Two equal rooms joined by two doors

The hard box 0 < x < 6, 0 < y < 5 has a thin hard wall at x = 3, open for 0 < y < 1 and 2 < y < 5. Bound the lowest levels of the continuum −∇².

Bounds, including those on the lowest level's shift, are rounded outwards (lower ones down, upper ones up). Gaps and the shift come from the printed numbers.

Without the wall, the first levels are 61π²/900 = 0.6689 and 34π²/225 = 1.4914. With the doors shut, the first is 34π²/225 = 1.4914. At energy E, the mode sin qy with q = mπ/5 has κ = √(q² − E), and with unit value at the wall and zero at both ends, its slope drops there by D = 2κ coth 3κ.

Weinstein's method lowers the levels by relaxing ψ = 0 on the wall to the single condition ∫gψ dy = 0. Take g = 1 on (1, 1.25), 1 on (1.25, 1.75) and 3 on (1.75, 2), so that G = ∫g sin qy dy = [cos(q) + 2 cos(7q/4) − 3 cos(2q)]/q. At E = 0.941:

m | κ | D | G | G²/D ≤
1 | 0.73906i | −1.115 | 1.257 | −1.417
2 | 0.7988 | 1.624 | 1.242 | 0.950
3 | 1.6162 | 3.233 | 0.076 | 0.002
4 | 2.3185 | 4.637 | −0.937 | 0.190
5 | 2.988 | 5.976 | −0.823 | 0.114
6 | 3.643 | 7.286 | 0.044 | 0.001
7 | 4.290 | 8.580 | 0.553 | 0.036
8 | 4.932 | 9.864 | 0.2224 | 0.006
9 | 5.571 | 11.14 | −0.336 | 0.011
10 | 6.208 | 12.42 | −0.318 | 0.009

The later terms add at most 0.094, for a total of at most −0.004. A negative total means that the constraint removes the one level below E, so λ₁ ≥ 0.941. From above, let ψ solve −∇²ψ = Eψ in each room. Across the doors it is piecewise linear, with 0 at the ends and 1 at 0.5, 5 at 2.5 and 6 at 3.5. Its transform is F = [4 sin(q/2) − 2 sin(q) − 10 sin(2q) + 9 sin(5q/2) + 5 sin(7q/2)]/q². At E = 0.979:

m | κ | D | F | F²D ≤
1 | 0.76434i | −1.347 | 9.106 | −111.6
2 | 0.7747 | 1.579 | −6.449 | 65.7
3 | 1.6044 | 3.209 | −0.068 | 0.1
4 | 2.3103 | 4.621 | 2.387 | 26.4
5 | 2.9817 | 5.963 | 0.811 | 4.0
6 | 3.638 | 7.276 | −0.112 | 0.1
7 | 4.2855 | 8.571 | −0.424 | 1.6
8 | 4.928 | 9.856 | 0.213 | 0.5
9 | 5.568 | 11.14 | 0.781 | 6.8
11 | 6.840 | 13.68 | −0.523 | 3.8

The modes that the table skips have F = 0. The later terms add at most 2.2, for a total of at most −0.4. This has the sign of ∫|∇ψ|² − Eψ², so λ₁ ≤ 0.979. With several functions of each kind the sums become matrices, whose negative eigenvalues count the levels. The first row below starts afresh, with a constant g on each piece of wall and a single hat function in each door, and later rows subdivide these, most finely near the wall's tips. Levels that the first row already fixes to within 0.05% are left out.

functions g, ψ | λ₁ | λ₃ | λ₅ | λ₁'s gap/shift | time
1, 2 | 0.91 to 1.04 | 2.208 to 2.275 | 3.25 to 3.43 | 24% | 0.1 s
4, 5 | 0.942 to 0.967 | 2.216 to 2.257 | 3.289 to 3.328 | 4.6% | 0.2 s
8, 12 | 0.9490 to 0.9547 | 2.219 to 2.225 | 3.301 to 3.311 | 1.1% | 0.3 s
18, 27 | 0.95108 to 0.95157 | 2.220 to 2.221 | 3.304 to 3.306 | 0.091% | 0.3 s

The shift of λ₁ from the shut room is 0.5398 to 0.5404, and the table divides by the first. This shift is also the splitting from the lowest odd state, since that ignores the doors.